The best order of 6 unequal ions in a linear harmonic trap

6 classical particles move on the x axis: 3 of kind A (charge q = 2, trap energy x²) and 3 of kind B (charge q = 3, trap energy 1.5x²). A pair at distance r adds qq′/r. Find the order in the ground state, and enclose its energy E₀.

Bounds, including the cost of other orders, are rounded outwards (lower ones down, upper ones up), and the closest rival's energy down and its slack up. Percentages come from the printed bounds.

Clusters first. Write each trap energy as kx²/2. The k total 15, so Lagrange's identity bounds the trap energy below by Σ_pairs kk′r²/30, and each pair can be minimized alone.
pair | number | energy | best r | minimum
AA | 3 | (2/15)r² + 4/r | 2.466 | 2.4329
AB | 9 | (1/5)r² + 6/r | 2.466 | 3.6493
BB | 3 | (3/10)r² + 9/r | 2.466 | 5.4740
So E₀ ≥ 56.56. The sum of a triple's three such pair energies has the minimum (certified as below) AAA 8.143 (×1), ABA 10.728 (×9), ABB 14.148 (×9), BBB 18.322 (×1). Each pair lies in 4 triples, and dividing the total by 4 gives E₀ ≥ 62.58. The 15 clusters of 4, divided by 6, give 67.18. The 6 clusters of 5, divided by 4, give 70.92.

In a fixed order each pair energy is convex in x′ − x, so it lies above its tangent at trial positions, a constant force qq′/r². The particles then decouple. With G the net force on one from the others, minimizing kx²/2 − Gx gives E ≥ E_trial − Σ (kx − G)²/(2k) for that whole order. Take AABBBA at −2.89, −1.82, −0.75, 0.4, 1.6, 2.84. For each later particle, a row gives the distance, the pair energy and the force on that particle.
A₁ | 1.07, 3.7383, 3.4938 | 2.14, 2.8037, 1.3102 | 3.29, 1.8237, 0.5543 | 4.49, 1.3363, 0.2976 | 5.73, 0.6981, 0.1218
A₂ | 1.07, 5.6075, 5.2406 | 2.22, 2.7027, 1.2174 | 3.42, 1.7544, 0.513 | 4.66, 0.8584, 0.1842
B₃ | 1.15, 7.8261, 6.8053 | 2.35, 3.8298, 1.6297 | 3.59, 1.6713, 0.4655
B₄ | 1.2, 7.5, 6.25 | 2.44, 2.459, 1.0078
B₅ | 1.24, 4.8387, 3.9022
particle | G | kx | slack
A₁ | −5.7777 | −5.78 | 1.3×10⁻⁶
A₂ | −3.6614 | −3.64 | 0.00011
B₃ | −2.3497 | −2.25 | 0.0017
B₄ | 1.3192 | 1.2 | 0.0024
B₅ | 4.7881 | 4.8 | 2.4×10⁻⁵
A₆ | 5.6815 | 5.68 | 5.6×10⁻⁷
The rows' pair energies sum to 10.4001 + 10.923 + 13.3272 + 9.959 + 4.8387, and the trap adds 24.6539. The minimum for AABBBA is therefore in [74.0976, 74.1019].

trial for AABBBA | lower | upper | gap/E₀
equal spacing 1.1 from −2.85, matched to the equilibrium | 72.9 | 74.4 | 2.0%
equilibrium rounded to 0.1 | 73.41 | 74.16 | 1.0%
equilibrium rounded to 0.01 | 74.0976 | 74.1019 | 0.0058%
equilibrium rounded to 0.001 | 74.101415 | 74.101457 | 5.7×10⁻⁵%
Measured from the final upper bound, the cluster bounds leave 24%, 16%, 9.3% and 4.3%.

The closest rival, ABABBA, taken at −2.86, −1.63, −0.59, 0.42, 1.61, 2.85, has the unbalanced forces −0.003, 0.011, 0.044, −0.051, 0.021, −0.022, so it can't go below its energy less its slack, 74.278 − 0.002 = 74.276. Certifying all 10 orders (up to reflection) at their equilibria, in interval arithmetic, took 0.02 s.
rank | order | spacings | E, at least
1 | AABBBA | 1.07, 1.07, 1.16, 1.20, 1.24 | 74.101452
2 | ABABBA | 1.23, 1.04, 1.01, 1.19, 1.24 | 74.278
3 | AABBAB | 1.07, 1.07, 1.15, 1.04, 1.15 | 74.521
4 | AAABBB | 1.06, 0.92, 1.01, 1.17, 1.32 | 74.631
5 | AABABB | 1.07, 1.06, 1.00, 1.02, 1.31 | 74.655
6 | ABABAB | 1.23, 1.04, 1.00, 1.03, 1.15 | 74.703
7 | ABBAAB | 1.24, 1.19, 1.00, 0.89, 1.14 | 74.730
8 | ABAABB | 1.23, 1.03, 0.86, 1.01, 1.31 | 74.864
9 | BAABAB | 1.14, 0.89, 0.99, 1.03, 1.15 | 75.15
10 | BAAABB | 1.13, 0.88, 0.85, 1.01, 1.31 | 75.32
The first equilibrium's energy is at most 74.101453. So 74.101452 ≤ E₀ ≤ 74.101453, and the ground state is AABBBA. Any inequivalent order costs at least 0.17 more, about 0.23% of E₀.